Proving the ground-state spin of a ligand-centred triangle of ions of spin 3/2, 1/2 and 1/2, with an extra electron as the hopping varies

The cluster has seven orbitals and 10 electrons, with model parameters in eV:
- ion A: orbitals d₁, d₂ and d₃ at ε = −9.8; U = 5, J = 0.8
- ions B and C: orbital d₁ at ε = −3; U = 5
- ligand L: orbitals x and y at ε = −6; U = 4, J = 1.2
Each atom has Σ εᵢnᵢ + U Σ nᵢ↑nᵢ↓, plus Kanamori's (U − 5J/2)nᵢnⱼ − 2J Sᵢ·Sⱼ + J(c†ᵢ↑c†ᵢ↓cⱼ↓cⱼ↑ + h.c.) for each pair of its orbitals. The hopping −t Σσ (c†ᵢσ cⱼσ + h.c.) has t = 0.8 for A(d₁)–L(x); t = −0.4 for B(d₁)–L(x) and C(d₁)–L(x); t = 0.69 for B(d₁)–L(y); t = −0.69 for C(d₁)–L(y).

Let H(λ) be this Hamiltonian with every hopping multiplied by λ. E(S) is the finite model's lowest energy with 10 electrons and total spin S. Which spin is lowest at each point of 1.2 ≤ λ ≤ 2.4?

Lower bounds are rounded down, intervals where the spin is proved are rounded inwards, and those that contain a crossing outwards. Percentages come from the printed intervals.

Values on a grid prove nothing in between, but each E is a minimum of functions linear in λ, and so is concave. It therefore lies above the chord through any two lower bounds, between their points, and below the straight line ⟨H(λ)⟩ of any one trial state, whose slope is that state's hopping energy per unit λ. The lower bounds below come from verified Cholesky factorizations (the numbers of multiplets are 196 for S = 0 and 35 for S = 2; 0.3 s in all), and the lines from the lowest state at each point, rounded upwards.

λ | E(0) ≥ | line above E(0) | E(2) ≥ | line above E(2) | other spins ≥
1.2 | −38.5676 | −36.8192 − 1.4568λ | −38.6720 | −36.9106 − 1.4677λ | −38.5851
1.8 | −39.5821 | −36.1611 − 1.9005λ | −39.6246 | −36.6004 − 1.68λ | −39.5245
1.965 | −39.9038 | −35.9796 − 1.9969λ | −39.9048 | −36.534 − 1.7153λ | −39.8337
2 | −39.9740 | −35.9418 − 2.016λ | −39.9650 | −36.5208 − 1.722λ | −39.9014
2.4 | −40.8196 | −35.5331 − 2.2026λ | −40.6667 | −36.3886 − 1.7825λ | −40.7215

The lines above E(2) from λ = 1.2 and 1.8 meet at λ ≈ 1.46114, at a height of −39.0551. The nearest rival chord, under E(0), is at −39.0091 there and clears both ends too, so S = 2 on that whole interval. Between λ = 1.8 and 1.965, the chord under E(0) minus the line −36.6004 − 1.68λ above E(2) goes from 0.0423 to −0.0022, which gives S = 2 from 1.8 up to 1.956. Between λ = 2 and 1.965, the chord under E(2) minus the line −35.9418 − 2.016λ above E(0) goes from 0.0088 to −0.00156, which gives S = 0 from 2 down to 1.971. The points were chosen one at a time, each near the middle of a long stretch that was still open. Using every interval's chords and the lines from its two ends, they decide this much:

point added | proved | share of the range left open
1.2 and 2.4 | S = 2 on (1.2, 1.45); S = 0 on (2.17, 2.4) | 60%
1.8 | S = 2 on (1.2, 1.91); S = 0 on (2.07, 2.4) | 13%
2 | S = 2 on (1.2, 1.961); S = 0 on (1.972, 2.4) | 0.92%
1.965 | S = 2 on (1.2, 1.9676); S = 0 on (1.9697, 2.4) | 0.18%

The quintet and the singlet cross somewhere in 1.9676 ≤ λ ≤ 1.9697. At λ = 1.965 their lines' slopes are −1.7153 and −1.9969, so raising λ favours the singlet.